Charge transfer with four strictly correlated electrons on 9 sites of a triangular lattice

A finite lattice model has four electrons, at most two per site. Along two unit vectors at 60°, the sites are A (0,0), B (0,1), C (4,0), D (5,0), E (3,1), F (4,1), G (3,2), H (2,3), J (2,4):

  A       C D
   B     E F
          G
         H
          J

The Coulomb pair energy 36/r is rounded to w = 36, 21, 18, 14, 12, 10, 10, 9, 8, 8, 7, 7 at squared distances r² = 1, 3, 4, 7, 9, 12, 13, 16, 19, 21, 25, 28. A pair on one site has w = 70. For 0 ≤ x ≤ 0.8 the mean occupations are ρ = A 0.1 + x, B 0.9 − x, C 0.8 − x, D 0.4, E 0.6, F 0.3, G x, H 0.5, J 0.4. A plan is a mixture of configurations (lists of occupied sites) with these means, and V(x) is the least mean repulsion of any plan.

The pair energies are
   A  B  C  D  E  F  G  H  J
A 70 36  9  7 10  8  8  8  7
B    70 10  8 12  9 10 10  8
C       70 36 36 36 21 14 10
D          70 21 36 18 12 10
E             70 36 36 21 14
F                70 36 18 14
G                   70 36 21
H                      70 36
J                         70

Lower bounds. For a potential u on the sites, let c be the least of repulsion minus summed u over the 414 configurations. Averaging over a plan gives V(x) ≥ c + Σ u_i ρ_i(x), a line of slope u_A + u_G − u_B − u_C. Each u below is optimal at the stated x, and a configuration that attains c is in brackets.
1. At x = 0, u = (21, 25, 50, 33, 43, 40, 23, 10, 0) has c = 108 − 136 = −28 (ABCF) and Σuρ = 120.6 − 31x, so V ≥ 92.6 − 31x.
2. At x = 0.8, u = (9, 13, 9, 4, 29, 27, 40, 18, 0) has c = 107 − 89 = 18 (ABFG) and Σuρ = 55.9 + 27x, so V ≥ 73.9 + 27x.
3. Lines 1 and 2 cross at x ≈ 0.32, where u = (14, 18, 35, 16, 43, 38, 33, 12, 0) has c = 94 − 100 = −6 (ABCG) and Σuρ = 95.2 − 6x, so V ≥ 89.2 − 6x.
4. Lines 1 and 3 cross at x ≈ 0.14, where u = (14, 18, 40, 23, 41, 38, 31, 10, 0) has c = 94 − 103 = −9 (ABCG) and Σuρ = 99.8 − 13x, so V ≥ 90.8 − 13x.
5. Lines 2 and 3 cross at x ≈ 0.46, where u = (10, 14, 21, 16, 29, 38, 33, 12, 0) has c = 107 − 95 = 12 (ABFG) and Σuρ = 71.6 + 8x, so V ≥ 83.6 + 8x.
6. Lines 3 and 4 cross at x ≈ 0.23, where u = (14, 18, 35, 18, 41, 38, 31, 10, 0) has c = 94 − 98 = −4 (ABCG) and Σuρ = 93.8 − 8x, so V ≥ 89.8 − 8x.
7. Lines 2 and 5 cross at x ≈ 0.51, where u = (10, 14, 9, 4, 29, 26, 39, 18, 0) has c = 107 − 89 = 18 (ABFG) and Σuρ = 56.6 + 26x, so V ≥ 74.6 + 26x.

Upper bounds. At both ends, and wherever the highest line changes, a plan attains it:
x = 0: 0.3 BCEJ + 0.3 BCFH + 0.1 ADEH + 0.1 BCDE + 0.1 BCDH + 0.1 BDEJ costs 0.3·90 + 0.3·97 + 0.1·79 + 0.1·123 + 0.1·90 + 0.1·73 = 92.6.
Lines 1 and 4, x = 1.8/18 = 0.1: 0.3 BCEJ + 0.3 BCFH + 0.2 ADEH + 0.1 BCDG + 0.1 BDEJ costs 0.3·90 + 0.3·97 + 0.2·79 + 0.1·103 + 0.1·73 = 89.5.
Lines 4 and 6, x = 1/5 = 0.2: 0.3 BCFH + 0.2 ADEH + 0.2 BCEJ + 0.1 ADEG + 0.1 BCGJ + 0.1 BDEJ costs 0.3·97 + 0.2·79 + 0.2·90 + 0.1·100 + 0.1·80 + 0.1·73 = 88.2.
Lines 6 and 3, x = 0.6/2 = 0.3: 0.3 ADEH + 0.2 BCFH + 0.2 BCGJ + 0.1 ADEG + 0.1 BCEJ + 0.1 BEFJ costs 0.3·79 + 0.2·97 + 0.2·80 + 0.1·100 + 0.1·90 + 0.1·93 = 87.4.
Lines 3 and 5, x = 5.6/14 = 0.4: 0.3 ADEH + 0.3 BCGJ + 0.1 ADEG + 0.1 AEFH + 0.1 BCFH + 0.1 BEFJ costs 0.3·79 + 0.3·80 + 0.1·100 + 0.1·101 + 0.1·97 + 0.1·93 = 86.8.
Lines 5 and 7, x = 9/18 = 0.5: 0.3 AEFH + 0.3 BCGJ + 0.2 ADEH + 0.1 ADEG + 0.1 BDGJ costs 0.3·101 + 0.3·80 + 0.2·79 + 0.1·100 + 0.1·75 = 87.6.
Lines 7 and 2, x = 0.7: 0.3 AEFH + 0.2 ADGH + 0.2 AEGJ + 0.1 ADEG + 0.1 BCGJ + 0.1 BDGJ costs 0.3·101 + 0.2·89 + 0.2·96 + 0.1·100 + 0.1·80 + 0.1·75 = 92.8.
x = 0.8: 0.3 ADGH + 0.3 AEGJ + 0.2 AEFH + 0.1 ADEG + 0.1 BFGJ costs 0.3·89 + 0.3·96 + 0.2·101 + 0.1·100 + 0.1·98 = 95.5.
Mixing neighbouring plans attains it in between, so V is exact throughout. Its greatest sag below its end-to-end chord is 7.25, and relative to that the largest gap was 64% with 2 lines, 12% with 3 or 4 and 2.6% with 5 or 6.

At a kink two potentials are optimal, so their difference stops a combination of counts n from fluctuating:
x | slope | in every optimal plan
0.1 | −31 → −13 | 18n(G) + 10n(HJ) + 8n(EF) + 3n(AB) = 21, and also n(EFG) = 1
0.2 | −13 → −8 | n(CD) = 1
0.3 | −8 → −6 | n(EGH) − n(D) = 1
0.4 | −6 → 8 | 7n(CE) + 2n(AB) = 9
0.5 | 8 → 26 | n(GH) − 2n(CDF) = −1
0.7 | 26 → 27 | n(FG) − n(AB) = 0
For any bias b between −31 and −13, V(x) − bx is least at x = 0.1.